Closed-form bounds for a C₁₄H₁₄ hydrocarbon with one hexagon in the Hubbard model

The molecule is C₁₄H₁₄, with the SMILES C=CC(=C)C=C1C=CC(=C)C=C1C=C. Its 14 carbons, numbered in that order, have one π orbital each, and the 14 bonds are 1–2–3–4, 5–6–7–8–9–10, 11–12–13–14, 3–5, 6–12 and 9–11. The Hamiltonian is H = −t Σ hᵢⱼ + U Σ nᵢ↑nᵢ↓, where hᵢⱼ = Σσ (c†ᵢσ cⱼσ + h.c.) hops along a bond. Here t = 1 and U = 3, so energies are in units of t.

We bracket E₀, the lowest energy of this finite lattice model with 14 π electrons, from the bond graph and its spectrum. Working figures are rounded, while bounds come from interval arithmetic.

Bounds are rounded outwards (lower ones down, upper ones up), and working figures to the nearest. Gaps and percentages come from the printed bounds, and a percentage after “at least” is rounded down.

The graph is bipartite, with the seven atoms 1, 3, 6, 8, 10, 11 and 13 on one sublattice and seven on the other, so by Lieb's theorem the ground state has spin 0. Its adjacency matrix A has no zero eigenvalues, and the eigenvalues are ±x, where y = x² solves y⁷ − 14y⁶ + 73y⁵ − 179y⁴ + 214y³ − 117y² + 25y − 1 = 0. So x = 2.3101, 1.8855, 1.5409, 1.2787, 0.7861, 0.6554 and 0.2262. Dropping the repulsion gives E₀ ≥ −2Σx ≥ −17.366.

At half filling the repulsion equals 1.5Σ(nᵢ − 1)². Shared equally among each atom's bonds, it leaves 14 dimers, whose lowest states are singlets at w/2 − √(w²/4 + 4), with w the mean of 3/degree over the two ends.

degrees | bonds | w | energy ≥
1 and 2 | 2 | 9/4 | −1.1697
1 and 3 | 2 | 2 | −1.2361
2 and 2 | 1 | 3/2 | −1.3861
2 and 3 | 8 | 5/4 | −1.4704
3 and 3 | 1 | 1 | −1.5616

These add up to −19.5225, worse than dropping the repulsion. Give each atom all of its repulsion and half of each hop. Its d neighbours act as one orbital with hopping √d/2, so that star's lowest energy is 0.75 − √(0.5625 + d). With four of degree 1, six of degree 2 and four of degree 3, E₀ ≥ −4×0.5000 − 6×0.8508 − 4×1.1375 = −11.6548.

Langer and Mattis's bound splits H − 10.5 by spin, into two copies of Tσ + 0.75Σsᵢ(nᵢσ − ½), where Tσ is one spin's hopping and sᵢ = 2nᵢ,−σ − 1 = ±1 is conserved. With s the diagonal matrix of those signs, each is at least −½tr√(A² + 0.5625 − 0.75(As + sA)). Changing sign on one sublattice reverses only the last term, so by concavity it can be dropped:
E₀ ≥ 10.5 − tr√(A² + 0.5625) ≈ 10.5 − 2(2.4288 + 2.0292 + 1.7137 + 1.4824 + 1.0865 + 0.9960 + 0.7834) = −10.5400, and the certified bound is E₀ ≥ −10.541.

For upper bounds, let the two spins fill the negative levels of −A with opposite staggered potentials ±Δ. At Δ = 1, with ω = √(x² + Δ²), each eigenvalue ±x contributes −x²/ω to the hopping energy and Δ/ω to the total staggered moment.

x | eigenvalues | ω | x²/ω | Δ/ω
2.3101 | 2 | 2.517 | 2.120 | 0.397
1.8855 | 2 | 2.134 | 1.666 | 0.469
1.5409 | 2 | 1.837 | 1.293 | 0.544
1.2787 | 2 | 1.623 | 1.007 | 0.616
0.7861 | 2 | 1.272 | 0.486 | 0.786
0.6554 | 2 | 1.196 | 0.359 | 0.836
0.2262 | 2 | 1.025 | 0.050 | 0.976

The hopping energy is −13.962, and the moment per atom is m = 0.6606. Each atom's double occupancy is (1 − mᵢ²)/4, and uneven moments only lower the total, so this spin-density wave's repulsion is at most 10.5(1 − m²) ≈ 5.918, and E₀ ≤ −8.043. A self-consistent unrestricted determinant reaches −8.149, with |n↑ − n↓| = 0.82 (10), 0.81 (4), 0.77 (1, 14), 0.67 (5), 0.64 (11), 0.63 (2), 0.62 (13), 0.61 (8), 0.60 (7), 0.51 (3, 12), 0.50 (6) and 0.48 (9) on the atoms in brackets.

The free determinant Φ can also be mixed with Σ(nᵢ↑ − ½)(nᵢ↓ − ½)Φ. Φ's bond orders pᵢⱼ = (sign A)ᵢⱼ are 0.914 (1–2), 0.398 (2–3), 0.770 (3–4), 0.484 (3–5), 0.674 (5–6), 0.487 (6–7), 0.437 (6–12), 0.799 (7–8), 0.457 (8–9), 0.734 (9–10), 0.480 (9–11), 0.726 (11–12), 0.425 (12–13) and 0.899 (13–14). Before rounding, they have Σp⁴ = 3.2918 over all pairs and Σp³ = 4.1982 over bonds. By Wick's theorem the new state has norm² v = (14 + 2×3.2918)/16 = 1.2865, and lies (17.3658 + 2×4.1982)/(4v) = 5.0063 above Φ. This two-state mixture has about −6.8658 + 2.50315 − √(2.50315² + 9v), and gives E₀ ≤ −8.586.

A product of singlets puts the six-electron ground state on the hexagon {6, 7, 8, 9, 11, 12} (at most −4.4333) and the two-electron one on 1–2, 3–5 and 13–14 (1.5 − √6.25 = −1.0000 each), and leaves one electron on each of atoms 4 and 10. The other five bonds average to zero, so E₀ ≤ −7.433.

With the two-state mixture, −10.541 ≤ E₀ ≤ −8.586, a gap of 23% of that state's binding energy from separate atoms. A matrix-product state of bond dimension 200 reaches −9.542, so at least 48% of that gap is on the upper side. Redoing the closed-form constructions at other U, with Δ retuned (to 0, the free determinant, for U ≤ 1), gives:

U | E₀ ≥ | ≤ spin-density wave | ≤ two-state mixture | ≤ product of singlets | gap to the best of these
0.5 | −15.762 | −15.615 | −15.679 | −12.571 | 0.53%
1 | −14.407 | −13.865 | −14.110 | −11.285 | 2.1%
2 | −12.225 | −10.506 | −11.240 | −9.117 | 8.8%
4 | −9.210 | −6.401 | −6.044 | −6.153 | 44%
8 | −5.939 | −3.416 | 3.725 | −3.464 | 71%
16 | −3.327 | −1.739 | 22.818 | −1.798 | 85%